Which solvable potential comes closest to a power plus a logarithm in five dimensions?

In the continuum in five dimensions, H = −∇² + V(r) (ħ = 1, mass ½), with V(r) = r² − 0.2 ln r. With n radial nodes, bound the levels (n = 0, ℓ = 0), (n = 0, ℓ = 2), (n = 1, ℓ = 1) and (n = 2, ℓ = 0) by pointwise comparison with solvable potentials. Errors, in brackets, are relative to the kinetic energy.

Bounds are rounded outwards (lower ones down, upper ones up). Errors and the gap come from the printed numbers.

Let U be V plus the centrifugal term. If U − W ≥ c everywhere, min–max puts each level above c plus W's level, and U − W ≤ c puts it below. Each c is proved in interval arithmetic, for rounded parameters. Only some of the forms tried are listed. On each side the last is the best, leaving aside any that barely improves on a simpler one. Errors are measured from the middle of the node count's interval.

For n = 0, ℓ = 0, U = r² − 0.2 ln r + 2/r², and a validated node count gives 4.9285 < E < 4.9286, with a kinetic energy near 2.45.
- The Coulomb form, W = s(s − 1)/r² − b/r, has the level −b²/(2n + 2s)². With s = 2 and b = 5.62: W = 2/r² − 5.62/r and U − W ≥ 5.903, tightest at r ≈ 1.4. Adding −(5.62/4)² ≈ −1.974 gives E ≥ 3.92 (41%).
- The oscillator form, W = s(s − 1)/r² + b²r², has the level b(4n + 2s + 1). With s = 2 and b = 0.98: W = 2/r² + 0.9604r² and U − W ≥ 0.0073, tightest at r ≈ 1.6. Adding 0.98·5 ≈ 4.9000 gives E ≥ 4.907 (0.88%).
- From below, the search found no gain from moving s away from 2 in the Coulomb and oscillator forms.
- Pseudoharmonic, with s = 2.05 and b = 1: W = 2.1525/r² + r² and U − W ≤ −0.1421, tightest at r ≈ 1.2. Adding 1·5.1 ≈ 5.1000 gives E ≤ 4.958 (1.2%).
The gap is 2.1%. This is how far the two best curves lie from U:
r | 0.62 | 1 | 1.5 | 2 | 2.6
probability inside r | 2% | 14% | 51% | 84% | 98%
oscillator, below | 0.1035 | 0.0323 | 0.0007 | 0.0125 | 0.0693
pseudoharmonic, above | 0.1590 | 0.0104 | 0.0068 | 0.0347 | 0.0716

For n = 0, ℓ = 2, U = r² − 0.2 ln r + 12/r², and a validated node count gives 8.8605 < E < 8.8606, with a kinetic energy near 4.45.
- Coulomb, with s = 4 and b = 15.9: W = 12/r² − 15.9/r and U − W ≥ 11.81, tightest at r ≈ 2.0. Adding −(15.9/8)² ≈ −3.9502 gives E ≥ 7.85 (23%).
- Oscillator, with s = 4 and b = 0.989: W = 12/r² + 0.978121r² and U − W ≥ −0.052, tightest at r ≈ 2.1. Adding 0.989·9 ≈ 8.9010 gives E ≥ 8.849 (0.26%).
- Pseudoharmonic, with s = 4.05 and b = 1: W = 12.3525/r² + r² and U − W ≤ −0.2259, tightest at r ≈ 1.9. Adding 1·9.1 ≈ 9.1000 gives E ≤ 8.875 (0.32%).

For n = 1, ℓ = 1, U = r² − 0.2 ln r + 6/r², and a validated node count gives 10.8606 < E < 10.8607, with a kinetic energy near 5.45.
- Coulomb, with s = 3 and b = 16.1: W = 6/r² − 16.1/r and U − W ≥ 11.91, tightest at r ≈ 2.0. Adding −(16.1/8)² ≈ −4.0502 gives E ≥ 7.85 (55%).
- Oscillator, with s = 3 and b = 0.991: W = 6/r² + 0.982081r² and U − W ≥ −0.072, tightest at r ≈ 2.4. Adding 0.991·11 ≈ 10.9010 gives E ≥ 10.829 (0.58%).
- Pseudoharmonic, with s = 3.05 and b = 1: W = 6.2525/r² + r² and U − W ≤ −0.1926, tightest at r ≈ 1.6. Adding 1·11.1 ≈ 11.1000 gives E ≤ 10.908 (0.87%).

For n = 2, ℓ = 0, U = r² − 0.2 ln r + 2/r², and a validated node count gives 12.8607 < E < 12.8608, with a kinetic energy near 6.45.
- Oscillator, with s = 2 and b = 0.992: W = 2/r² + 0.984064r² and U − W ≥ −0.0837, tightest at r ≈ 2.5. Adding 0.992·13 ≈ 12.8960 gives E ≥ 12.812 (0.76%).
- Pseudoharmonic, with s = 2.05 and b = 1: W = 2.1525/r² + r² and U − W ≤ −0.1421, tightest at r ≈ 1.2. Adding 1·13.1 ≈ 13.1000 gives E ≤ 12.958 (1.5%).

By these comparisons, the step from (n = 0, ℓ = 2) up to (n = 1, ℓ = 1) is between 1.95 and 2.06, which proves their order.